Smearing bounds for a quantum plasma of two species

Point charges Z fill space on a rigid background of charge density −3/(4πr_s³), with Coulomb forces, in Hartree units. We bound the ground-state energy per particle, ε, at r_s = 0.06, 0.2, 2 and 15.

Species | Fixed share | Z | Mass | Statistics
A | 0.1 | 3 | 1 | Bose
B | 0.9 | 5 | 3 | Fermi, two flavours

Bounds are rounded outwards (lower ones down, upper ones up), and each species' trial energy is rounded up. Gaps come from the printed numbers.

Following Lieb and Narnhofer, smear each charge over a radius R, with a share Q(y) of it within yR. By Newton's theorem that lowers the repulsion, and with the self-energies Z²α/R added the electrostatic energy is positive. Here α = (1 + ∫₀¹Q²/y² dy)/2. The background costs ZβR²/(2r_s³) more, with β = ∫₀¹y² dQ. The best R = r_s∛(Zα/β) bounds the potential energy by −cZ^(5/3)/r_s, where c = (3/2)∛(α²β).

(a) The density ∝ (1 + y³)(1 − y) has Q = (28/9)y³ − (7/3)y⁴ + (14/9)y⁶ − (4/3)y⁷, so Q²/y² = (784/81)y⁴ − (392/27)y⁵ + (49/9)y⁶ + (784/81)y⁷ − (140/9)y⁸ + (56/9)y⁹ + (196/81)y¹⁰ − (112/27)y¹¹ + (16/9)y¹². Then 2α = 1 + 784/405 − 196/81 + 7/9 + 98/81 − 140/81 + 28/45 + 196/891 − 28/81 + 16/117 = 81578/57915, and β = 28/15 − 14/9 + 7/6 − 28/27 = 119/270. So ∛(α/β) = 1.169 and c ≤ 0.9037.

(b) The density ∝ y³(1 + 3y)(1 − y³) has Q = (105/116)y⁶ + (135/58)y⁷ − (35/58)y⁹ − (189/116)y¹⁰, so Q²/y² = (11025/13456)y¹⁰ + (14175/3364)y¹¹ + (18225/3364)y¹² − (3675/3364)y¹³ − (38745/6728)y¹⁴ − (25515/3364)y¹⁵ + (1225/3364)y¹⁶ + (6615/3364)y¹⁷ + (35721/13456)y¹⁸. Then 2α = 1 + 11025/148016 + 4725/13456 + 18225/43732 − 525/6728 − 2583/6728 − 25515/53824 + 1225/57188 + 735/6728 + 35721/255664 = 2925519429/2486076736, and β = 315/464 + 105/58 − 315/638 − 315/232 = 3255/5104. So ∛(α/β) = 0.9735 and c ≤ 0.9066.

(c) The density ∝ y(1 + 3y²)(1 − y⁵) has Q = (99/145)y⁴ + (198/145)y⁶ − (44/145)y⁹ − (108/145)y¹¹, so Q²/y² = (9801/21025)y⁶ + (39204/21025)y⁸ + (39204/21025)y¹⁰ − (8712/21025)y¹¹ − (38808/21025)y¹³ − (42768/21025)y¹⁵ + (1936/21025)y¹⁶ + (9504/21025)y¹⁸ + (11664/21025)y²⁰. Then 2α = 1 + 9801/147175 + 4356/21025 + 3564/21025 − 726/21025 − 2772/21025 − 2673/21025 + 1936/357425 + 9504/399475 + 3888/147175 = 2292081/1901501, and β = 66/145 + 297/290 − 36/145 − 1188/1885 = 453/754. So ∛(α/β) = 1.001 and c ≤ 0.9031.

The uniform ball has α = β = 3/5 and c = 9/10, the best of these. Here ⟨Z^(5/3)⟩ = 0.1 × 6.24025 + 0.9 × 14.6201 = 13.7821, which one radius for all would raise to ∛(⟨Z²⟩²⟨Z⟩) = ∛(23.4² × 4.8) = 13.8004. Ideal Fermi seas bound the kinetic energy by (0.9 × 0.120658)/r_s² = 0.108592/r_s². From above, fermions take the best of a Fermi sea, a polarized one and a polarized determinant of Gaussians on a bcc lattice while bosons take a Bogoliubov state or a bcc crystal of Gaussians. The species are either mixed but independent, or apart in neutral domains, and the table has each one's energy per particle.

r_s | 0.06 | 0.2 | 2 | 15
ε ≥, uniform balls of one radius | −176.9 | −59.39 | −6.184 | −0.8276
ε ≥, (a) | −177.5 | −59.56 | −6.201 | −0.8299
ε ≥, (b) | −178.1 | −59.76 | −6.221 | −0.8326
ε ≥, (c) | −177.3 | −59.52 | −6.197 | −0.8293
ε ≥, uniform balls with R ∝ ∛Z | −176.6 | −59.31 | −6.175 | −0.8265
A mixed | −12.9 (Bogoliubov) | −4.18 (Bogoliubov) | −0.879 (crystal) | −0.1367 (crystal)
B mixed | −86.0 (crystal) | −43.12 (crystal) | −5.746 (crystal) | −0.8223 (crystal)
ε ≤, mixed | −78.6 | −39.22 | −5.259 | −0.7537
A apart | −29.6 (Bogoliubov) | −10.02 (Bogoliubov) | −1.875 (crystal) | −0.3279 (crystal)
B apart | −86.3 (crystal) | −43.84 (crystal) | −5.864 (crystal) | −0.8399 (crystal)
ε ≤, apart | −80.6 | −40.45 | −5.465 | −0.7887
best gap/(0.9⟨Z^(5/3)⟩/r_s) | 46% | 30% | 11% | 4.6%